TM gap above band 2 of a rectangular photonic crystal of square rods, with plane group p2mm

Light in the plane of an infinite crystal obeys −∇²E = (2πν)² εE, for the field perpendicular to the plane, where ν is 1 over the vacuum wavelength. The cell is spanned by perpendicular vectors of lengths 1 and 1.5. With centres in fractional coordinates, ε = 9 in a square of side 0.14 (parallel to the axes) centred at (1/2, 0); ε = 9 in a square of side 0.28 (parallel to the axes) centred at (0, 1/2); and ε = 1 elsewhere. Bound max ν₂(k) and min ν₃(k) over the Brillouin zone.

Bounds, including that on |k|, are rounded outwards (lower ones down, upper ones up). So are the percentages that bound gap/midgap, which come from the printed bounds on ν.

Wave vectors are listed in the reciprocal basis, so exp(2πi G·r) is periodic for integers G = (h, j), and |G|² = h² + (4/9)j². The squares fill f = 0.14²/1.5 ≈ 0.01307 and 0.28²/1.5 ≈ 0.05227 of the cell. So ε has mean 1.523 and Fourier coefficients 8 × Σ f F S, where F is the product of sin x/x at x = π × side × each Cartesian component of G, and S is the mean of exp(−2πi G·r) over the centres. These are the first few, with each entry calculated from unrounded values:

G | G² | F | S | coefficient
(0, 1) | 4/9 | 0.986, 0.944 | 1, −1 | −0.292
(1, 0) | 1 | 0.968, 0.876 | −1, 1 | 0.265
(1, 1) | 13/9 | 0.954, 0.827 | −1, −1 | −0.445
(0, 2) | 16/9 | 0.944, 0.786 | 1, 1 | 0.427
(1, 2) | 25/9 | 0.914, 0.688 | −1, 1 | 0.192
(2, 0) | 4 | 0.876, 0.558 | 1, 1 | 0.325
(0, 3) | 4 | 0.876, 0.558 | 1, −1 | −0.142

Write [g] for a function's matrix in the kept plane waves. Ritz's method, with [ε], gives upper bounds. By Cauchy–Schwarz, multiplication by a positive g is at least the operator that is [1/g]⁻¹ on those waves and 0 on the rest. Apply that to g = c − ε, with a constant c > 9. The omitted waves then decouple and see ε = c. So replacing [ε] by c − [1/g]⁻¹ gives lower bounds, so long as each omitted wave has |k + G|² ≥ cν².

For example, at k = (0, 1/2) keep the two waves with |k + G|² = 1/9, the next having 1. The better standing wave puts 0.0653 + 0.0364 of its square in the squares, so ν₁² ≤ (1/9)/(0.1017×9 + 0.8983×1), or ν₁ ≤ 0.248. For ν = 0.22, c ≈ 20.66, and the replacement's larger eigenvalue is c − 1/(0.1017×0.085763 + 0.8983×0.050865) ≈ 2.282, at most |k|²/ν² ≈ 2.296. So ν₁ ≥ 0.22 there.

Symmetry and time reversal leave 1/4 of the zone, a quadrilateral with corners Γ = (0, 0), Y = (0, 1/2), X = (1/2, 0) and S = (1/2, 1/2). There |k| ≤ 0.601, so c = (least omitted |G| − 0.601)²/0.71², rounded down, serves up to ν = 0.71. Where a coarse search puts the edges:

waves | next G² | c | ν₂ at S | ν₃ at S | time
15 | 4 | 3.88 | ≤ 0.494, no lower bound | ≤ 0.569, no lower bound | 4 ms
47 | 97/9 | 14.2 | [0.437, 0.484] | [0.537, 0.561] | 11 ms
133 | 256/9 | 44.4 | [0.4748, 0.4797] | [0.5552, 0.5579] | 40 ms
349 | 676/9 | 129 | [0.4781, 0.4793] | [0.55704, 0.55753] | 0.4 s

With 349 waves, the symmetry points and corners have:

k | vacuum ν² | ν₂ | ν₃
Γ | 0, 4/9 (×2) | [0.432, 0.434] | [0.614, 0.616]
Y | 1/9 (×2), 1 (×2) | [0.296, 0.297] | [0.664, 0.666]
X | 1/4 (×2), 25/36 (×4) | [0.429, 0.431] | [0.640, 0.642]
S | 13/36 (×4) | [0.478, 0.480] | [0.557, 0.558]

The quadratic form is convex in k. So on a triangle, the top Ritz value in the centre's two lowest states is greatest at a corner, and bounds ν₂ from above. Five triangles give ν₂ ≤ 0.5144:

corners | its ν there
Γ, Y, (1/4, 1/4) | 0.4771, 0.3228, 0.4218
Γ, X, (1/4, 1/4) | 0.4644, 0.5127, 0.4344
(1/4, 1/4), Y, (1/4, 1/2) | 0.4330, 0.3005, 0.3697
(1/4, 1/4), (1/4, 1/2), S | 0.4209, 0.3748, 0.5144
(1/4, 1/4), X, S | 0.4656, 0.4638, 0.5094

For ν₃, take the lower-bound form, replace it by its tangent in k at the centre, and add a large penalty, of rank two, on its own two lowest states there. The least eigenvalue is then at most ν₃², and concave in k, so it's least at a corner. Five triangles give ν₃ ≥ 0.5115:

corners | its ν there
Γ, Y, (1/4, 1/4) | 0.5650, 0.6326, 0.5985
Γ, X, (1/4, 1/4) | 0.5688, 0.5218, 0.5998
(1/4, 1/4), Y, (1/4, 1/2) | 0.5968, 0.6462, 0.6048
(1/4, 1/4), (1/4, 1/2), S | 0.6032, 0.6003, 0.5146
(1/4, 1/4), X, S | 0.5744, 0.5982, 0.5115

Now bisect the worst cell repeatedly, each half keeping its parent's bound if that is better.

triangles | max ν₂ ≤ | min ν₃ ≥ | gap/midgap ≥ | time
2 + 2 | 0.5304 | 0.4280 | not proved | 0.2 s
5 + 5 | 0.5144 | 0.5115 | not proved | 0.5 s
20 + 20 | 0.4817 | 0.5563 | 14.3% | 2.4 s
80 + 80 | 0.4793 | 0.5570 | 14.9% | 10 s

So 0.4793 < ν < 0.5570 has no TM mode. Conversely ν₂ ≥ 0.4781 at S and ν₃ ≤ 0.55753 there too, which encloses both edges and limits the ratio to 15.4%. Before rounding, the cutoff's uncertainty in those two levels makes up nearly all of the enclosures' combined width. Those two Ritz states hold 49% and 23% of their electric energy where ε = 9.

TE modes fill this gap: band 2 runs from below 0.326 at Y to above 0.594 at Γ.

With 147 waves and other sizes:

side | max ν₂ | min ν₃
0.11, 0.25 | [0.512, 0.521] | [0.571, 0.575]
0.13, 0.27 | [0.486, 0.494] | [0.560, 0.564]
0.15, 0.29 | [0.460, 0.467] | [0.547, 0.552]
0.17, 0.31 | [0.436, 0.443] | [0.532, 0.538]

Raising ε anywhere lowers every frequency, so 0.521 < ν < 0.532 stays free of TM modes even if each side errs independently by up to 0.03.